Proving Temple's hypothesis for ¹A′, ³A′ and ³A″ in BLiH⁷⁺ (isosceles triangle with apex angle 120°, R = 0.8 bohr)

Two electrons move in the continuum around fixed nuclei: B and Li are each a distance R from H, at an angle of 120°, where R = 0.8. In atomic units Ĥ = h₁ + h₂ + 1/r₁₂, with h = −∇²/2 − 5/r_B − 1/r_H − 3/r_Li. Energies omit the nuclear repulsion, 3/0.8 + 5/0.8 + 15/1.3856 ≈ 20.83. The point group is Cs, with B at (0.54, 0, 0), H at (−0.18, −0.34, 0) and Li at (−0.84, 0.11, 0). In each of the sectors ¹A′ (totally symmetric), ³A′ and ³A″ (transforming like z), the levels are E₀ ≤ E₁ ≤ …, with each multiplet counted once. How much repulsion must a bound on E₁ keep for Temple's inequality to bound E₀?

Bounds are rounded outwards (lower ones and ρ down, upper ones up). Gaps and widths come from the printed numbers, and the gaps are rounded up.

For a normalized ψ of K symmetrized correlated Gaussians, λ = ⟨Ĥ⟩ is an upper bound and r = (Ĥ − λ)ψ is the residual. If λ < ρ ≤ E₁, then (Ĥ − E₀)(Ĥ − ρ) ≥ 0, which gives Temple's E₀ ≥ λ − ‖r‖²/(ρ − λ). Even with half its kinetic energy, h is certified to stay above −32. So with T the electrons' kinetic energy and any s > 0, Ĥ + c ≥ (T + s)/2 for c = 64 + s/2. Dividing the product by Ĥ + c discounts the residual's short wavelengths, and gives the weighted bound E₀ ≥ λ − μ(ρ + c)/(ρ − λ) for a certified μ ≥ 2⟨r|(T + s)⁻¹|r⟩. Both norms are rounded up far enough to cover the rounding of λ.

The states of h below −2.12 are counted by the eigenvalues above 1 of its Birman–Schwinger kernel. Expanding that in 1950 Sturmians, with a bound on the rest, shows that eigenvalue number 28 is at most 0.973, so there are only 27: 18×a′ + 9×a″. Gaussian orbitals |i⟩ approximate those, and 5×a′ + 2×a″ more, marked °, allow for correlation. Bounds on their residuals prove h ≥ Σ eᵢ|i⟩⟨i| − 2.12(1 − P), where P projects on all 34. These are the main ones used below, with their radius about the centre of charge, their mean inverse distance from each kind of centre (which shows where they sit) and their e:

orbital | √⟨r²⟩ | ⟨1/r_B⟩ | ⟨1/r_H⟩ | ⟨1/r_Li⟩ | e
1a′ | 0.624 | 4.97 | 1.29 | 0.74 | −15.967
2a′ | 0.860 | 0.95 | 1.57 | 2.74 | −9.704
3a′ | 0.910 | 1.33 | 1.83 | 1.38 | −6.775
1a″ | 0.999 | 1.30 | 1.10 | 0.81 | −6.247
4a′ | 0.98 | 1.36 | 1.05 | 1.12 | −6.108
5a′ | 1.4 | 1.35 | 0.78 | 0.56 | −5.408
6a′ | 1.3 | 0.91 | 0.99 | 0.98 | −4.510
2a″ | 1.3 | 0.87 | 0.88 | 0.97 | −4.425
7a′ | 1.7 | 0.67 | 0.79 | 0.91 | −4.123
3a″ | 1.6 | 0.74 | 0.76 | 0.64 | −3.657
9a′ | 2.0 | 0.66 | 0.74 | 0.58 | −3.332
5a″ | 2.0 | 0.62 | 0.60 | 0.65 | −2.696
7a″ | 2.6 | 0.51 | 0.50 | 0.53 | −2.461
19a′° | 1.5 | 1.23 | 1.67 | 1.01 | −1.748
11a″° | 1.5 | 1.94 | 1.04 | 0.88 | −0.523

Without repulsion a configuration has its bare energy, the sum of its e. A state with an electron outside P is only known to lie above −15.967 − 2.12 = −18.087, a ceiling on every bound from these orbitals. Bazley's projection restores part of the repulsion: by Cauchy–Schwarz, 1/r₁₂ is at least the operator that is (Q r₁₂ Q)⁻¹ on a set Q of configurations and 0 elsewhere, so that replacement lowers every level. A bound is set either by an eigenvalue of the matrix inside Q or by something left outside. Q starts from the lowest two configurations. Each later step adds the lowest one outside if that holds the bound down, and otherwise the one that gains most at that step. The first few give a certificate: with their bare energies D on a diagonal and a rounded matrix M ≥ Q r₁₂ Q, completing squares in D + M⁻¹ − x leaves as many negative ones as there are eigenvalues below x. That is done with the exact M⁻¹ and shown rounded, without terms under 0.0005, and rounding M and x can leave it a little below the table's row for the same configurations. The conclusions use each table's last row, and not these short certificates. Each table also shows how far below λ the two bounds on E₀ fall with that ρ, rounded up.

¹A′ has 23·24/2 (a′⊗a′) + 11·12/2 (a″⊗a″) = 342 configurations. With K = 256 (58 s), λ = −28.9672219, ‖r‖² = 2.37, s = 20, c = 74 and μ = 2.68×10⁻⁶.

added to Q | its bare energy | ρ set by | ρ | ρ − λ | Temple gap | weighted gap
nothing |  | 1a′ 2a′ | −25.671 | 3.2962219 | 0.720 | 0.0000393
(1a′)² | −15.967 − 15.967 = −31.934 | 1a′ 2a′ | −25.671 | 3.2962219 | 0.720 | 0.0000393
1a′ 2a′ | −15.967 − 9.704 = −25.671 | Q's matrix | −24.865 | 4.1022219 | 0.578 | 0.0000322
1a′ 3a′ | −15.967 − 6.775 = −22.742 | Q's matrix | −24.840 | 4.1272219 | 0.575 | 0.0000320
1a′ 4a′ | −15.967 − 6.108 = −22.075 | Q's matrix | −24.821 | 4.1462219 | 0.572 | 0.0000318
1a′ 7a′ | −15.967 − 4.123 = −20.090 | Q's matrix | −24.815 | 4.1522219 | 0.571 | 0.0000318
(2a′)² | −9.704 − 9.704 = −19.408 | Q's matrix | −24.810 | 4.1572219 | 0.571 | 0.0000318
all 342 |  | Q's matrix | −24.775 | 4.1922219 | 0.566 | 0.0000315

Dropping the repulsion already gives ρ > λ. For the first three, with x = −24.841:

rows of M | rows of M⁻¹, to four decimals | diagonal of D + M⁻¹ − x
0.443  −0.075  −0.054 | 2.3045  0.1652  0.1578 | −4.7885
−0.075  1.260  −0.224 | 0.1652  0.8376  0.1921 | 0.0076
−0.054  −0.224  1.023 | 0.1578  0.1921  1.0279 | 3.1269

The quadratic form is about −4.788(v₁ − 0.035v₂ − 0.033v₃)² + 3.132(v₃ + 0.063v₂)² + 0.0009v₂². Outside Q nothing is below 1a′ 4a′ at −22.075, so E₁ ≥ −24.841, against the table's −24.840.

³A′ has 23·22/2 (a′⊗a′) + 11·10/2 (a″⊗a″) = 308 configurations. With K = 256 (51 s), λ = −24.785547, ‖r‖² = 2.19, s = 20, c = 74 and μ = 1.65×10⁻⁵.

added to Q | its bare energy | ρ set by | ρ | ρ − λ | Temple gap | weighted gap
nothing |  | 1a′ 3a′ | −22.742 | 2.043547 | 1.08 | 0.000414
1a′ 2a′ | −15.967 − 9.704 = −25.671 | 1a′ 3a′ | −22.742 | 2.043547 | 1.08 | 0.000414
1a′ 3a′ | −15.967 − 6.775 = −22.742 | 1a′ 4a′ | −22.075 | 2.710547 | 0.808 | 0.000317
1a′ 4a′ | −15.967 − 6.108 = −22.075 | Q's matrix | −21.779 | 3.006547 | 0.729 | 0.000287
1a′ 9a′ | −15.967 − 3.332 = −19.299 | Q's matrix | −21.765 | 3.020547 | 0.726 | 0.000286
1a′ 19a′° | −15.967 − 1.748 = −17.715 | Q's matrix | −21.755 | 3.030547 | 0.723 | 0.000285
1a′ 6a′ | −15.967 − 4.510 = −20.477 | Q's matrix | −21.746 | 3.039547 | 0.721 | 0.000284
all 308 |  | Q's matrix | −21.668 | 3.117547 | 0.703 | 0.000277

Dropping the repulsion already gives ρ > λ. For the first three, with x = −21.78:

rows of M | rows of M⁻¹, to four decimals | diagonal of D + M⁻¹ − x
1.283  −0.197  −0.165 | 0.8173  0.1443  0.1220 | −3.0737
−0.197  1.076  0.047 | 0.1443  0.9567  −0.0201 | −0.0053
−0.165  0.047  1.050 | 0.1220  −0.0201  0.9724 | 0.6774

The quadratic form is about −3.074(v₁ − 0.047v₂ − 0.040v₃)² + 0.682(v₃ − 0.021v₂)² + 0.0011v₂². Outside Q nothing is below 1a′ 5a′ at −21.375, so E₁ ≥ −21.78, against the table's −21.779.

³A″ has 23·11 (a′⊗a″) = 253 configurations. With K = 256 (83 s), λ = −21.08662, ‖r‖² = 3.09, s = 20, c = 74 and μ = 5.16×10⁻⁵.

added to Q | its bare energy | ρ set by | ρ | ρ − λ | Temple gap | weighted gap
nothing |  | 1a′ 2a″ | −20.392 | 0.69462 | 4.45 | 0.00399
1a′ 1a″ | −15.967 − 6.247 = −22.214 | 1a′ 2a″ | −20.392 | 0.69462 | 4.45 | 0.00399
1a′ 2a″ | −15.967 − 4.425 = −20.392 | Q's matrix | −19.680 | 1.40662 | 2.20 | 0.00200
1a′ 7a″ | −15.967 − 2.461 = −18.428 | Q's matrix | −19.663 | 1.42362 | 2.18 | 0.00197
1a′ 11a″° | −15.967 − 0.523 = −16.490 | Q's matrix | −19.639 | 1.44762 | 2.14 | 0.00194
1a′ 5a″ | −15.967 − 2.696 = −18.663 | Q's matrix | −19.625 | 1.46162 | 2.12 | 0.00192
5a′ 2a″ | −5.408 − 4.425 = −9.833 | 1a′ 3a″ | −19.624 | 1.46262 | 2.12 | 0.00192
all 253 |  | Q's matrix | −19.607 | 1.47962 | 2.09 | 0.00190

Dropping the repulsion already gives ρ > λ. For the first three, with x = −19.664:

rows of M | rows of M⁻¹, to four decimals | diagonal of D + M⁻¹ − x
1.019  −0.216  −0.050 | 1.0165  0.1567  0.0392 | −1.5335
−0.216  1.480  −0.316 | 0.1567  0.7182  0.0918 | −0.0098
−0.050  −0.316  2.557 | 0.0392  0.0918  0.4032 | 1.6392

The quadratic form is about 1.639(v₃ + 0.024v₁ + 0.056v₂)² − 1.534(v₁ − 0.101v₂)² + 0.0006v₂². Outside Q nothing is below 1a′ 3a″ at −19.624, so E₁ ≥ −19.664, against the table's −19.663.

Below, E₀ is enclosed by λ and the smallest gap. Separate Ritz calculations bound E₁ from above. The width of E₀'s enclosure is given relative to the ionization energy (the ion's ground energy, from a separate trial function, less this level's upper bound: −15.953 + 28.967 = 13.014 for ¹A′, −15.953 + 24.785 = 8.832 for ³A′, −15.953 + 21.086 = 5.133 for ³A″).

sector | leading configurations of E₀ → E₁ (uncertified) | E₀ | width | E₁ | E₁ − E₀
¹A′ | (1a′)² (98%) → 1a′ 2a′ (98%) | [−28.9672534, −28.9672219] | 0.00024% | [−24.775, −24.705] | [4.192, 4.263]
³A′ | 1a′ 2a′ (over 99%) → 1a′ 3a′ (98%) | [−24.785824, −24.785547] | 0.0031% | [−21.668, −21.614] | [3.117, 3.172]
³A″ | 1a′ 1a″ (97%) → 1a′ 2a″ (96%) | [−21.08852, −21.08662] | 0.037% | [−19.607, −19.560] | [1.479, 1.529]

The second Ritz value of ψ's Gaussians, −21.549 in ³A′, is above E₁ and would be a false ρ. The lowest triplet is ³A′, as the same methods give ³A″ ≥ −21.08852.